Gap of a valence-bond solid of spins 3/2 and 2

An infinite chain repeats the sites A, B, C, D, E, of spins 3/2, 3/2, 3/2, 3/2, 2. H = Σhᵢ has P(3) on AB, P(2) + P(3) on BC, 3P(3) on CD, P(5/2) + P(7/2) on DE and 3P(5/2) + P(7/2) on EA, where P(J) projects two neighbours on total spin J. Bound the bulk gap Δ.

All bounds are rounded outwards (lower ones down, upper ones up). The percentage width comes from the printed bounds, as does the percentage after “at least”, which is rounded down.

The ground state Ω has n = 1, 2, 1, 2, 2 spin-½ singlets on AB, BC, CD, DE, EA, which caps J at 2, 1, 2, 3/2, 3/2, and is unique by the AKLT argument. With x = Sᵢ·Sᵢ₊₁:
AB: J = 0, 1, 2, 3 has x = −15/4, −11/4, −3/4, 9/4, so h = (4x + 15)(4x + 11)(4x + 3)/5760
BC: J = 0, 1, 2, 3 has x = −15/4, −11/4, −3/4, 9/4, so h = −(4x + 15)(4x + 11)(x − 3)/360
CD: J = 0, 1, 2, 3 has x = −15/4, −11/4, −3/4, 9/4, so h = (4x + 15)(4x + 11)(4x + 3)/1920
DE: J = 1/2, 3/2, 5/2, 7/2 has x = −9/2, −3, −1/2, 3, so h = −(2x + 9)(x + 3)(x − 4)/90
EA: J = 1/2, 3/2, 5/2, 7/2 has x = −9/2, −3, −1/2, 3, so h = −(2x + 9)(x + 3)(25x − 82)/630

Upper bounds. The single mode ΣuᵢSᵢᶻΩ is orthogonal to Ω. Sᵢᶻ raises a bond's total spin J by at most 1, so the bond costs K|uᵢ − uᵢ₊₁|², with K the product of the top J's probability, the mean squared matrix element and the first penalty. Correlations are ⟨SᵢᶻSⱼᶻ⟩ = (Sᵢ+1)(Sⱼ+1)/3 times −n/(n+2) for each bond between.
bond | J: probability | squared element | K | −n/(n+2)
AB | 0: 1/6, 1: 5/12, 2: 5/12 | 2 → 3: 7/20 | 7/48 | −1/3
BC | 0: 3/8, 1: 5/8 | 1 → 2: 2/3 | 5/12 | −1/2
CD | 0: 1/6, 1: 5/12, 2: 5/12 | 2 → 3: 7/20 | 7/16 | −1/3
DE | 1/2: 1/2, 3/2: 1/2 | 3/2 → 5/2: 7/10 | 7/20 | −1/2
EA | 1/2: 1/2, 3/2: 1/2 | 3/2 → 5/2: 7/10 | 21/20 | −1/2
For uᵢ = (−1)ⁱ a cell has energy 48/5 and squared norm 5114/213, so Δ ≤ 0.400. Multiplying uᵢ by 1, 4, −2, 3, 0 on A, B, C, D, E changes these to 199/20 and 13925/426, so Δ ≤ 0.305. Optimizing a plane wave that alters Ω's matrix-product tensors on 1, 2, 3 sites (20, 81, 304 parameters, 0.4 s) gives Δ ≤ 0.302, 0.269, 0.265 at a phase per cell of π. On 2 sites, waves with Sᶻ = 0, 1, 2 give 0.269, 0.269, 0.708.

On three sites the penalized spins of the two bonds overlap by 6j symbols. The lowest sectors of h₁ + h₂ with several states in which both bonds can be penalized:
sites | total spin | bond spins | overlaps | least nonzero level
ABC | 3/2 | 3 × 2,3 | [[√35/20,1/20]] | 7/10
ABC | 5/2 | 3 × 2,3 | [[√10/5,1/5]] | (E − 1)(25E² − 50E + 14) = 0, E = (5 − √11)/5
ABC | 7/2 | 3 × 2,3 | [[√3/2,1/2]] | 1
BCD | 3/2 | 2,3 × 3 | [[√35/20], [1/20]] | (E − 1)(100E² − 400E + 273) = 0, E = (20 − √127)/10
BCD | 5/2 | 2,3 × 3 | [[√10/5], [1/5]] | (E − 1)(25E² − 100E + 42) = 0, E = (10 − √58)/5
BCD | 7/2 | 2,3 × 3 | [[√3/2], [1/2]] | 1
CDE | 1 | 3 × 5/2 | [[√2/10]] | 50E² − 200E + 147 = 0, E = (20 − √106)/10
CDE | 2 | 3 × 5/2,7/2 | [[3√21/35,√7/35]] | (E − 1)(25E² − 100E + 63) = 0, E = (10 − √37)/5
CDE | 3 | 3 × 5/2,7/2 | [[9√7/35,√70/35]] | 2/5
DEA | 1 | 5/2 × 5/2 | [[3/10]] | 100E² − 400E + 273 = 0, E = (20 − √127)/10
DEA | 2 | 5/2,7/2 × 5/2,7/2 | [[47/70,4√3/35], [4√3/35,1/35]] | 2500E⁴ − 15000E³ + 26225E² − 17250E + 3528 = 0, E = 0.3767
DEA | 3 | 5/2,7/2 × 5/2,7/2 | [[23/35,6√10/35], [6√10/35,1/7]] | 175E³ − 1050E² + 1664E − 768 = 0, E = 0.8693
EAB | 1 | 5/2 × 3 | [[√2/10]] | 50E² − 200E + 147 = 0, E = (20 − √106)/10
EAB | 2 | 5/2,7/2 × 3 | [[3√21/35], [√7/35]] | 175E³ − 875E² + 1143E − 441 = 0, E = 0.7680
EAB | 3 | 5/2,7/2 × 3 | [[9√7/35], [√70/35]] | 175E³ − 875E² + 972E − 252 = 0, E = 0.3784
Over all sectors, listed or not, the nonzero levels are at least 0.3366 on ABC; 0.4768 on BCD; 2/5 on CDE; 0.3766 on DEA; 0.3784 on EAB. As H² ≥ Σ(hᵢ + hᵢ₊₁)² − Σhᵢ², and h² is at most its largest weight times h, H² ≥ γH holds with γ, set by EA, equal to 0.3766 + 0.3784 − 3, which is not positive.

Lower bounds. Let εₘ be the least nonzero level of m consecutive terms with open ends. Terms more than 1 apart commute, so their products are ≥ 0, and ‖h‖ ≤ 3. Squaring the block and adding its translates, as Knabe did, then gives Δ ≥ (mεₘ − 3)/(m − 1), which no length below makes positive. More flexibly, a semidefinite program makes Σᵢⱼhᵢhⱼ/(m − |i − j|) − γΣhᵢ/m + Y⊗1 − 1⊗Y ≥ 0 on the block, where Y acts on the excited states of m − 1 terms, within each total spin. Over all translates Y cancels and only distant products are missing, so H² ≥ γH and Δ ≥ γ.
m | largest matrix | εₘ ≥ | its total spin and sites | unknowns in Y | γ | seconds
2 | 4 | 0.3366 | 5/2, ABC | 8 | fails (≈ −0.57) | 0.07
3 | 12 | 0.3345 | 3/2, CDEA | 95 | 0.142 | 0.3
4 | 40 | 0.3084 | 3, CDEAB | 1128 | 0.254 | 1
5 | 160 | 0.2977 | 5/2, CDEABC | – | not run | 0.4

What mattered at m = 4. Each version of that inequality is limited by a worst block state (uncertified), whose products at distance 0, 1, … add up to about the best γ, in units of its energy. With Y = 0 it has 8, 52, 18, 22% of its energy on successive terms, whereas Y forces equal shares, on average over where the block starts.
version | % of its energy in the leading parts of h | products by distance | γ
Y = 0 | DE(5/2): 50, AB(3): 22, EA(5/2): 16, CD(3): 8, the rest: 4 | 1.4761, −1.6506, 0.1824, 0.0027 | 0.0105
no products beyond distance 1 | DE(5/2): 38, AB(3): 21, BC(2): 13, EA(5/2): 13, the rest: 15 | 1.451, −1.501 | none
full | DE(5/2): 30, AB(3): 29, BC(2): 23, EA(5/2): 9, the rest: 9 | 1.327, −1.209, 0.132, 0.005 | 0.254

So 0.254 ≤ Δ ≤ 0.265, a width of 4.2% of the upper bound. The bound from the best explicit u above is too high by at least 15%.